A waveguide of width 4 with three bulges

x | 0 | 4 | 5 | 11 | 13 | 17 | 18 | 20 | 23 | 24 | 25
ceiling | 4 | 5 | 7 | 3 | 4 | 2 | 0 | −1 | −1 | −2 | −1
floor | 0 | −1 | −1 | −2 | −3 | −5 | −4 | −6 | −5 | −4 | −5

Two hard walls run straight between these heights, and level beyond them. Bound the eigenvalues λₙ of −∇² below the continuum.

Bounds are rounded outwards (lower ones down, upper ones up), and all levels with the potential V are rounded down. Gaps and percentages come from the printed numbers, and those over 300% keep two significant digits.

The continuum's edge is π²/16 = 0.6168503. A cross-section of width w costs at least V = π²/w², so the lowest level of −f″ + Vf is a lower bound. Trial states f(x) times the local transverse ground state instead see W = V + (π²(a² + ab + b²)/3 + (a − b)²/4)/w², where a and b are the floor's and ceiling's slopes. So every level of −f″ + Wf is an upper bound (Born–Huang).

x | w | a, b | Ww²
0 to 4 | 4 to 6 | −1/4, 1/4 | 49π²/48 + 1/16 = 10.14
4 to 5 | 6 to 8 | 0, 2 | 7π²/3 + 1 = 24.03
5 to 11 | 8 to 5 | −1/6, −2/3 | 43π²/36 + 1/16 = 11.85
11 to 13 | 5 to 7 | −1/2, 1/2 | 13π²/12 + 1/4 = 10.94
13 to 17 | 7 | −1/2, −1/2 | 5π²/4 = 12.34
17 to 18 | 7 to 4 | 1, −2 | 2π² + 9/4 = 21.99
18 to 20 | 4 to 5 | −1, −1/2 | 19π²/12 + 1/16 = 15.69
20 to 23 | 5 to 4 | 1/3, 0 | 28π²/27 + 1/36 = 10.26
23 to 24 | 4 to 2 | 1, −1 | 4π²/3 + 1 = 14.16
24 to 25 | 2 to 4 | −1, 1 | 4π²/3 + 1 = 14.16

At the energy edge − κ², the solution that decays on the left starts with f′/f = κ. By Sturm, a level lies lower exactly if f has a node or ends with f′/f < −κ. In unit steps, integrate with each step's least V at κ = 0.61, and with its largest W at κ = 0.5. The integration carries unrounded values.

to x | w there | least V | f′/f | largest W | f′/f
1 | 9/2 | 0.487 | 0.533 | 0.634 | 0.511
2 | 5 | 0.395 | 0.448 | 0.501 | 0.429
3 | 11/2 | 0.326 | 0.367 | 0.406 | 0.328
4 | 6 | 0.274 | 0.291 | 0.335 | 0.222
5 | 8 | 0.154 | 0.152 | 0.667 | 0.413
6 | 15/2 | 0.154 | 0.051 | 0.211 | 0.173
7 | 7 | 0.175 | −0.019 | 0.242 | 0.036
8 | 13/2 | 0.201 | −0.065 | 0.281 | −0.051
9 | 6 | 0.234 | −0.081 | 0.329 | −0.094
10 | 11/2 | 0.274 | −0.056 | 0.392 | −0.077
11 | 5 | 0.326 | 0.024 | 0.474 | 0.029
12 | 6 | 0.274 | 0.052 | 0.438 | 0.095
13 | 7 | 0.201 | 0.008 | 0.304 | 0.028
14 | 7 | 0.201 | −0.036 | 0.252 | −0.089
15 | 7 | 0.201 | −0.083 | 0.252 | −0.230
16 | 7 | 0.201 | −0.139 | 0.252 | −0.459
17 | 7 | 0.201 | −0.212 | 0.252 | −1.108
18 | 4 | 0.201 | −0.327 | 1.374 | −2.170
19 | 9/2 | 0.487 | −0.146 | 0.981 | node
20 | 5 | 0.395 | −0.004 | 0.775 | –
21 | 14/3 | 0.395 | 0.139 | 0.471 | –
22 | 13/3 | 0.453 | 0.296 | 0.547 | –
23 | 4 | 0.526 | 0.435 | 0.641 | –
24 | 2 | 0.617 | 0.553 | 3.540 | –
25 | 4 | 0.617 | 0.592 | 3.540 | –

The first ends above −0.61 with no node, so no level is below 0.2447. The second has a node, so λ₁ ≤ 0.3669. These and finer steps give these levels, where with V only the first is a bound:

step | levels with V | with W
1 | 0.2467, 0.2993, 0.4402, 0.5399, 0.616246 | 0.3656, 0.4335, 0.5953
1/4 | 0.2629, 0.3150, 0.4708, 0.5721 | 0.3386, 0.4035, 0.5650
1/32 | 0.2681, 0.3202, 0.4804, 0.5820 | 0.3316, 0.3961, 0.5557

Cutting off a lead 1.5 widths down with a Robin wall of coefficient κ leaves a tail that costs at least its threshold minus κ². So λₙ is at least the smaller of that and the cut region's n-th level, which finite elements bound by Lehmann–Goerisch. The same functions, with tails that decay at the rate κ, give upper bounds. Binding is the edge minus the upper bound.

n | κ | lower | upper | binding/edge | gap/binding
1 | 0.5586 | 0.304658 | 0.304660 | 50.6% | 0.00064%
2 | 0.5021 | 0.364636 | 0.364638 | 40.9% | 0.00079%
3 | 0.3096 | 0.520969 | 0.520973 | 15.5% | 0.0042%
4 | 0.04469 | 0.614836 | 0.614850 | 0.32% | 0.70%

Neumann cuts at x = 0 and 25 leave level 5 at or above 0.7113, so exactly four levels lie below the edge. Of the binding energies of the first four, in steps of 1/32, V gives 112%, 118%, 142% and 1700%, and W gives 91%, 88%, 64% and nothing.